Testing the correlations of five spins 1/2

Let Cᵢⱼ = 4⟨Sᵢ·Sⱼ⟩, with ħ = 1. Does any state have these values?
  (a) C₁₂ = −0.1, C₁₃ = −0.7, C₁₄ = −0.8, C₁₅ = 0.2, C₂₃ = −2.1, C₂₄ = 0.2, C₂₅ = −0.2, C₃₄ = −1, C₃₅ = −0.6, C₄₅ = −1
  (b) C₁₂ = −1.7, C₁₃ = −0.8, C₁₄ = 0.4, C₁₅ = −0.7, C₂₃ = −0.6, C₂₄ = −0.2, C₂₅ = −0.5, C₃₄ = −0.5, C₃₅ = −1.5, C₄₅ = −0.7
  (c) C₁₂ = −0.7, C₁₃ = −1.5, C₁₄ = −0.8, C₁₅ = −0.8, C₂₃ = −0.9, C₂₄ = −0.6, C₂₅ = −0.5, C₃₄ = −0.6, C₃₅ = −0.6, C₄₅ = −0.8
  (d) C₁₂ = −0.5, C₁₃ = −0.5, C₁₄ = −0.2, C₁₅ = −1.7, C₂₃ = −1.7, C₂₄ = −0.2, C₂₅ = −0.5, C₃₄ = −1, C₃₅ = −0.7, C₄₅ = −1.1

(a) Each lies in a pair's range, [−3, 1]. The total spin S of a group fixes Σ Sᵢ·Sⱼ over its pairs at [S(S+1) − Σ s(s+1)]/2, and two groups with largest spins a ≥ b have a scalar product of at least −b(a + 1). So sums of C have floors, which the tables test on each group of sites.

For three sites, the sum over all pairs is at least 4·(3/4 − 3·(3/4))/2, at S = 1/2. The sum from each site in turn to the rest, such as C₁₂ + C₁₃, is at least 4·(−1/2)·2.
sites | all pairs ≥ −3 | each site with the rest ≥ −4
1 2 3 | −2.9 | −0.8, −2.2, −2.8
1 2 4 | −0.7 | −0.9, 0.1, −0.6
1 2 5 | −0.1 | 0.1, −0.3, 0
1 3 4 | −2.5 | −1.5, −1.7, −1.8
1 3 5 | −1.1 | −0.5, −1.3, −0.4
1 4 5 | −1.6 | −0.6, −1.8, −0.8
2 3 4 | −2.9 | −1.9, −3.1, −0.8
2 3 5 | −2.9 | −2.3, −2.7, −0.8
2 4 5 | −1 | 0, −0.8, −1.2
3 4 5 | −2.6 | −1.6, −2, −1.6

For four sites, the sum over all pairs is at least 4·(0 − 4·(3/4))/2, at S = 0. The sum from each site in turn to the rest, such as C₁₂ + C₁₃ + C₁₄, is at least 4·(−1/2)·(5/2). The three ways of splitting them into two pairs give sums such as C₁₃ + C₁₄ + C₂₃ + C₂₄, of at least 4·(−1)·2.
sites | all pairs ≥ −6 | each site with the rest ≥ −5 | two against two ≥ −8
1 2 3 4 | −4.5 | −1.6, −2, −3.8, −1.6 | −3.4, −4, −1.6
1 2 3 5 | −3.5 | −0.6, −2.4, −3.4, −0.6 | −2.8, −2.6, −1.6
1 2 4 5 | −1.7 | −0.7, −0.1, −1.6, −1 | −0.6, −0.7, −2.1
1 3 4 5 | −3.9 | −1.3, −2.3, −2.8, −1.4 | −2.2, −2.5, −3.1
2 3 4 5 | −4.7 | −2.1, −3.7, −1.8, −1.8 | −1.6, −4.3, −3.5

For five sites, the sum over all pairs is at least 4·(3/4 − 5·(3/4))/2, at S = 1/2. The sum from each site in turn to the rest, such as C₁₂ + C₁₃ + C₁₄ + C₁₅, is at least 4·(−1/2)·3.
sites | all pairs ≥ −6 | each site with the rest ≥ −6
1 2 3 4 5 | −6.1 | −1.4, −2.2, −4.4, −2.6, −1.6

So no state has them: C₁₂ + C₁₃ + C₁₄ + C₁₅ + C₂₃ + C₂₄ + C₂₅ + C₃₄ + C₃₅ + C₄₅ = −0.1 − 0.7 − 0.8 + 0.2 − 2.1 + 0.2 − 0.2 − 1 − 0.6 − 1 = −6.1 is 1.7% beyond its floor.

(b) Each lies in a pair's range, [−3, 1].

sites | all pairs ≥ −3 | each site with the rest ≥ −4
1 2 3 | −3.1 | −2.5, −2.3, −1.4
1 2 4 | −1.5 | −1.3, −1.9, 0.2
1 2 5 | −2.9 | −2.4, −2.2, −1.2
1 3 4 | −0.9 | −0.4, −1.3, −0.1
1 3 5 | −3 | −1.5, −2.3, −2.2
1 4 5 | −1 | −0.3, −0.3, −1.4
2 3 4 | −1.3 | −0.8, −1.1, −0.7
2 3 5 | −2.6 | −1.1, −2.1, −2
2 4 5 | −1.4 | −0.7, −0.9, −1.2
3 4 5 | −2.7 | −2, −1.2, −2.2

So no state has them: C₁₂ + C₁₃ + C₂₃ = −1.7 − 0.8 − 0.6 = −3.1 is 3.3% beyond its floor.

(c) Each lies in a pair's range, [−3, 1].

sites | all pairs ≥ −3 | each site with the rest ≥ −4
1 2 3 | −3.1 | −2.2, −1.6, −2.4
1 2 4 | −2.1 | −1.5, −1.3, −1.4
1 2 5 | −2 | −1.5, −1.2, −1.3
1 3 4 | −2.9 | −2.3, −2.1, −1.4
1 3 5 | −2.9 | −2.3, −2.1, −1.4
1 4 5 | −2.4 | −1.6, −1.6, −1.6
2 3 4 | −2.1 | −1.5, −1.5, −1.2
2 3 5 | −2 | −1.4, −1.5, −1.1
2 4 5 | −1.9 | −1.1, −1.4, −1.3
3 4 5 | −2 | −1.2, −1.4, −1.4

So no state has them: C₁₂ + C₁₃ + C₂₃ = −0.7 − 1.5 − 0.9 = −3.1 is 3.3% beyond its floor.

(d) Each lies in a pair's range, [−3, 1].

sites | all pairs ≥ −3 | each site with the rest ≥ −4
1 2 3 | −2.7 | −1, −2.2, −2.2
1 2 4 | −0.9 | −0.7, −0.7, −0.4
1 2 5 | −2.7 | −2.2, −1, −2.2
1 3 4 | −1.7 | −0.7, −1.5, −1.2
1 3 5 | −2.9 | −2.2, −1.2, −2.4
1 4 5 | −3 | −1.9, −1.3, −2.8
2 3 4 | −2.9 | −1.9, −2.7, −1.2
2 3 5 | −2.9 | −2.2, −2.4, −1.2
2 4 5 | −1.8 | −0.7, −1.3, −1.6
3 4 5 | −2.8 | −1.7, −2.1, −1.8

For four sites, the sum over all pairs is at least 4·(0 − 4·(3/4))/2, at S = 0. The sum from each site in turn to the rest, such as C₁₂ + C₁₃ + C₁₄, is at least 4·(−1/2)·(5/2). The three ways of splitting them into two pairs give sums such as C₁₃ + C₁₄ + C₂₃ + C₂₄, of at least 4·(−1)·2.
sites | all pairs ≥ −6 | each site with the rest ≥ −5 | two against two ≥ −8
1 2 3 4 | −4.1 | −1.2, −2.4, −3.2, −1.4 | −2.6, −3.4, −2.2
1 2 3 5 | −5.6 | −2.7, −2.7, −2.9, −2.9 | −4.4, −4.6, −2.2
1 2 4 5 | −4.2 | −2.4, −1.2, −1.5, −3.3 | −2.6, −3.5, −2.3
1 3 4 5 | −5.2 | −2.4, −2.2, −2.3, −3.5 | −3.6, −4.3, −2.5
2 3 4 5 | −5.2 | −2.4, −3.4, −2.3, −2.3 | −2.4, −4.3, −3.7

For five sites, the sum over all pairs is at least 4·(3/4 − 5·(3/4))/2, at S = 1/2. The sum from each site in turn to the rest, such as C₁₂ + C₁₃ + C₁₄ + C₁₅, is at least 4·(−1/2)·3.
sites | all pairs ≥ −6 | each site with the rest ≥ −6
1 2 3 4 5 | −8.1 | −2.9, −2.9, −3.9, −2.5, −4

So no state has them: C₁₂ + C₁₃ + C₁₄ + C₁₅ + C₂₃ + C₂₄ + C₂₅ + C₃₄ + C₃₅ + C₄₅ = −0.5 − 0.5 − 0.2 − 1.7 − 1.7 − 0.2 − 0.5 − 1 − 0.7 − 1.1 = −8.1 is 35% beyond its floor.